A quantum dot of 20 unit cubes in three layers

Layer 1:
· · · A B ·
C · D E F G
· · · H I J
· · · · · ·

Layer 2:
· · · · · ·
K L M · · ·
N · O · P ·
Q · · · · ·

Layer 3:
· · · · · ·
· R S T · ·
· · · · · ·
· · · · · ·

Layers are stacked along z, with x to the right and y up the page. Bound the lowest eigenvalue λ of the continuum −∇² in the union of A to T, with ψ = 0 on its surface. Then bound the probabilities of some well-occupied cubes.

Bounds, including those on probabilities, are rounded outwards (lower ones down, upper ones up). Gaps and the probabilities' ranges come from the printed bounds.

Enlarging the dot lowers λ, so the enclosing 6×4×3 box gives λ ≥ π²(1/36 + 1/16 + 1/9) ≥ 1.987. The ball of the same volume 20, with a radius just under 1.6839, lies lower too (Faber–Krahn), so λ ≥ π²/1.6839² ≥ 3.480. Along a wall-to-wall chord of length ℓ, the kinetic energy is at least π²/ℓ² per unit probability. Summed over the axis-parallel chords through a point, 1/ℓ² is 1/9 + 1/9 + 1/4 = 17/36 in I, K and M; 1/16 + 1/9 + 1 = 169/144 in D, E and F; 1/9 + 1/9 + 1 = 11/9 in H and S; 1/16 + 1/4 + 1 = 21/16 in G; 1/9 + 1/4 + 1 = 49/36 in A, B, J, L and R; 1/9 + 1 + 1 = 19/9 in N, Q and T; and no less in C, O and P. So λ ≥ 17π²/36 ≥ 4.660.

A plane section, which costs at least its own lowest level (certified separately), can replace two of the chords. Each cube then pays for its section and for the chord normal to it.

normal | sections and their lower bounds | a cheapest cube | λ ≥
x | DMOS 8.10; BFIP, CKNQ 9.35; AEH 10.96; GJ, LR 12.33; T 19.73 | D: 8.10 + π²/16 | 8.71
y | CDEFGKLMRST 4.25; HIJP 8.10; AB 12.33; N, O, Q 19.73 | E: 4.25 + π²/9 | 5.34
z | ABDEFGHIJ 2.57; KLMNOQ 8.91; RST 10.96; C, P 19.73 | D: 2.57 + π²/9 | 3.66

The inscribed 2×3×1 box ABEFHI gives λ ≤ 49π²/36 ≤ 13.44. A better trial state mixes the normalized ground states of three boxes, each extended by zero: u₁ on ABEFHI (2×3×1, level 13.44), u₂ on EFGHIJ (3×2×1, level 13.44) and u₃ on DEFG (4×1×1, level 20.36). Where they overlap, (∫uᵢuⱼ, ∫∇uᵢ·∇uⱼ) is (0.656, 7.92) for u₁u₂; (0.607, 7.05) for u₁u₃; (0.534, 6.93) for u₂u₃. These are rounded to the safe side, and ψ = 10u₁ + 9u₂ + u₃ has ∫ψ² ≥ 321.832 and ∫|∇ψ|² ≤ 4144.34, so λ ≤ 12.88.

Hersch's method gives each shared face its own number p, and adds p∫ψ² over that face to the energy on one side and −p∫ψ² on the other, which changes nothing in total. Each cube then separates into intervals with these Robin coefficients at their ends (∞ at walls), and λ is at least the lowest cube's level. The table gives each interval's two coefficients and its ground state, with rounded constants and coordinates measured within the cube, and adds up the exact levels, each rounded down.

cube | x ends: ground state | y | z | level ≥
A | (∞, −0.1): sin(1.50x) | (−1.2, ∞): sinh(0.790(1−y)) | (∞, ∞): sin(πz) | 2.26 − 0.63 + 9.86 = 11.49
B | (0.1, ∞): sin(1.63(1−x)) | (−1.3, ∞): sinh(0.978(1−y)) | (∞, ∞): sin(πz) | 2.66 − 0.96 + 9.86 = 11.56
C | (∞, ∞): sin(πx) | (∞, ∞): sin(πy) | (∞, −2.9): sinh(2.88z) | 9.86 + 9.86 − 8.31 = 11.41
D | (∞, −1.4): sinh(1.14x) | (∞, ∞): sin(πy) | (∞, 0.2): sin(1.69z) | −1.31 + 9.86 + 2.85 = 11.40
E | (1.4, −0.4): sin(0.573x + 0.39) | (0.3, 1.2): cos(1.10y − 0.27) | (∞, ∞): sin(πz) | 0.32 + 1.20 + 9.86 = 11.38
F | (0.4, 1.2): cos(1.14x − 0.34) | (−0.5, 1.3): sin(0.344(1−y) + 0.26) | (∞, ∞): sin(πz) | 1.31 + 0.11 + 9.86 = 11.28
G | (−1.2, ∞): sinh(0.790(1−x)) | (−0.2, ∞): sin(1.43(1−y)) | (∞, ∞): sin(πz) | −0.63 + 2.05 + 9.86 = 11.28
H | (∞, −1.1): sinh(0.553x) | (∞, −0.3): sin(1.35y) | (∞, ∞): sin(πz) | −0.31 + 1.82 + 9.86 = 11.37
I | (1.1, 1.4): cos(1.43x − 0.66) | (∞, 0.5): sin(1.84y) | (∞, 2.9): sin(2.44z) | 2.04 + 3.37 + 5.96 = 11.37
J | (−1.4, ∞): sinh(1.14(1−x)) | (∞, 0.2): sin(1.69y) | (∞, ∞): sin(πz) | −1.31 + 2.85 + 9.86 = 11.40
K | (∞, −1.2): sinh(0.790x) | (2.9, ∞): sin(2.44(1−y)) | (2.9, ∞): sin(2.44(1−z)) | −0.63 + 5.96 + 5.96 = 11.29
L | (1.2, −1.7): cosh(1.72x + 0.86) | (∞, ∞): sin(πy) | (∞, 1.2): sin(2.09z) | −2.96 + 9.86 + 4.37 = 11.27
M | (1.7, ∞): sin(2.22(1−x)) | (2.9, ∞): sin(2.44(1−y)) | (−0.2, 1): cos(0.686z + 0.28) | 4.94 + 5.96 + 0.47 = 11.37
N | (∞, ∞): sin(πx) | (2.9, −2.9): exp(2.9y) | (∞, ∞): sin(πz) | 9.86 − 8.41 + 9.86 = 11.31
O | (∞, ∞): sin(πx) | (∞, −2.9): sinh(2.88y) | (∞, ∞): sin(πz) | 9.86 − 8.31 + 9.86 = 11.41
P | (∞, ∞): sin(πx) | (∞, ∞): sin(πy) | (−2.9, ∞): sinh(2.88(1−z)) | 9.86 + 9.86 − 8.31 = 11.41
Q | (∞, ∞): sin(πx) | (∞, −2.9): sinh(2.88y) | (∞, ∞): sin(πz) | 9.86 − 8.31 + 9.86 = 11.41
R | (∞, −0.1): sin(1.50x) | (∞, ∞): sin(πy) | (−1.2, ∞): sinh(0.790(1−z)) | 2.26 + 9.86 − 0.63 = 11.49
S | (0.1, 2.9): sin(1.25(1−x) + 0.41) | (∞, ∞): sin(πy) | (−1, ∞): (1−z) | 1.55 + 9.86 = 11.41
T | (−2.9, ∞): sinh(2.88(1−x)) | (∞, ∞): sin(πy) | (∞, ∞): sin(πz) | −8.31 + 9.86 + 9.86 = 11.41

Hence λ ≥ 11.27, set by L, which beats the planes' 8.71. Subdividing tightens this. Each row below uses the optimal p on its grid for the lower bound, and Rayleigh–Ritz with piecewise triquadratic functions for the upper one. Graded parts grow as 1:3:5 from both ends.

parts per side | numbers p | functions | lower | upper | gap/upper | time
1 | 23 | 47 | 11.37 | 12.23 | 7.0% | 10 ms
2 equal | 332 | 759 | 11.55 | 12.09 | 4.5% | 60 ms
4 equal | 3248 | 8015 | 11.75 | 11.99 | 2.0% | 0.6 s
4 graded | 3248 | 8015 | 11.82 | 11.98 | 1.3% | 0.5 s
6 graded | 11628 | 29447 | 11.885 | 11.962 | 0.64% | 4.1 s

Add a potential ±v where the ground state has probability P. As a trial state it gives λ(±v) ≤ λ ± vP, so with λ ≤ 11.962, Hersch's lower bounds on λ(+v) and λ(−v) confine P.

place | v | λ(+v) ≥ | λ(−v) ≥ | proved range of P | best trial state
F | 2 | 12.344 | 11.150 | 19.1% to 40.6% | 30.4%
I | 2 | 12.288 | 11.130 | 16.3% to 41.6% | 27.5%
E | 2 | 12.065 | 11.421 | 5.1% to 27.1% | 16.0%